Closed-form bounds for a 16-site piece of the square lattice in the Hubbard model

The sites, with one orbital each, lie on a square grid:

 1   2   3   4
 5   6   7   8
     9  10  11  12
    13  14      15  16

The 21 nearest-neighbour bonds are 1–2–3–4, 5–6–7–8, 9–10–11–12, 13–14, 15–16, 1–5, 2–6, 3–7, 4–8, 6–9, 7–10, 8–11, 9–13, 10–14 and 12–15. The Hamiltonian is H = −t Σ hᵢⱼ + U Σ nᵢ↑nᵢ↓, where hᵢⱼ = Σσ (c†ᵢσ cⱼσ + h.c.) hops along a bond. Here t = 1 and U = 1, so energies are in units of t.

We bracket E₀, the lowest energy of this finite lattice model with 16 electrons, from the bond graph and its spectrum. Working figures are rounded, while bounds come from interval arithmetic.

Bounds are rounded outwards (lower ones down, upper ones up), and working figures to the nearest. Gaps and percentages come from the printed bounds.

The graph is bipartite, with the eight sites 1, 3, 6, 8, 10, 12, 13 and 16 on one sublattice and eight on the other, so by Lieb's theorem the ground state has spin 0. Its adjacency matrix A has no zero eigenvalues, and the eigenvalues are ±x, where y = x² solves y⁸ − 21y⁷ + 158y⁶ − 551y⁵ + 933y⁴ − 732y³ + 247y² − 30y + 1 = 0. So x = 3.0618, 2.0782, 1.8697, 1.5165, 0.9198, 0.6820, 0.3830 and 0.2307. Dropping the repulsion gives E₀ ≥ −2Σx ≥ −21.484.

At half filling the repulsion equals 0.5Σ(nᵢ − 1)². Shared equally among each site's bonds, it leaves 21 dimers, whose lowest states are singlets at w/2 − √(w²/4 + 4), with w the mean of 1/degree over the two ends.

degrees | bonds | w | energy ≥
1 and 2 | 1 | 3/4 | −1.6599
2 and 2 | 3 | 1/2 | −1.7656
2 and 3 | 5 | 5/12 | −1.8025
2 and 4 | 2 | 3/8 | −1.8213
3 and 3 | 2 | 1/3 | −1.8403
3 and 4 | 6 | 7/24 | −1.8595
4 and 4 | 2 | 1/4 | −1.8790

These add up to −38.2074, worse than dropping the repulsion. Give each site all of its repulsion and half of each hop. Its d neighbours act as one orbital with hopping √d/2, so that star's lowest energy is 0.25 − √(0.0625 + d). With one of degree 1, seven of degree 2, five of degree 3 and three of degree 4, E₀ ≥ −0.7808 − 7×1.1862 − 5×1.5000 − 3×1.7656 = −21.8810, which is below −2Σx.

Langer and Mattis's bound splits H − 4 by spin, into two copies of Tσ + 0.25Σsᵢ(nᵢσ − ½), where Tσ is one spin's hopping and sᵢ = 2nᵢ,−σ − 1 = ±1 is conserved. With s the diagonal matrix of those signs, each is at least −½tr√(A² + 0.0625 − 0.25(As + sA)). Changing sign on one sublattice reverses only the last term, so by concavity it can be dropped:
E₀ ≥ 4 − tr√(A² + 0.0625) ≈ 4 − 2(3.0720 + 2.0932 + 1.8863 + 1.5370 + 0.9532 + 0.7264 + 0.4574 + 0.3402) = −18.1314, and the certified bound is E₀ ≥ −18.132.

From above, the free determinant has double occupancy 1/4 on each site, so E₀ ≤ 4 − 2Σx ≤ −17.483.

The free determinant Φ can also be mixed with Σ(nᵢ↑ − ½)(nᵢ↓ − ½)Φ. Φ's bond orders pᵢⱼ = (sign A)ᵢⱼ are 0.483 (1–2), 0.719 (1–5), 0.683 (2–3), 0.250 (2–6), 0.453 (3–4), 0.347 (3–7), 0.711 (4–8), 0.421 (5–6), 0.400 (6–7), 0.639 (6–9), 0.302 (7–8), 0.553 (7–10), 0.423 (8–11), 0.097 (9–10), 0.648 (9–13), 0.405 (10–11), 0.602 (10–14), 0.698 (11–12), 0.516 (12–15), 0.545 (13–14) and 0.846 (15–16). Before rounding, they have Σp⁴ = 2.6465 over all pairs and Σp³ = 3.7888 over bonds. By Wick's theorem the new state has norm² v = (16 + 2×2.6465)/16 = 1.3308, and lies (21.4834 + 2×3.7888)/(4v) = 5.4593 above Φ. This two-state mixture has about −17.4834 + 2.72965 − √(2.72965² + v), and gives E₀ ≤ −17.717.

With the two-state mixture, −18.132 ≤ E₀ ≤ −17.717, a gap of 2.3% of that state's binding energy from separate sites. Redoing the closed-form constructions at other U gives:

U | E₀ ≥ | ≤ free determinant | ≤ two-state mixture | gap to the best of these
0.25 | −20.528 | −20.483 | −20.498 | 0.15%
0.5 | −19.658 | −19.483 | −19.543 | 0.59%
2 | −15.691 | −13.483 | −14.327 | 9.5%
3 | −13.791 | −9.483 | −11.161 | 24%
4 | −12.261 | −5.483 | −8.115 | 51%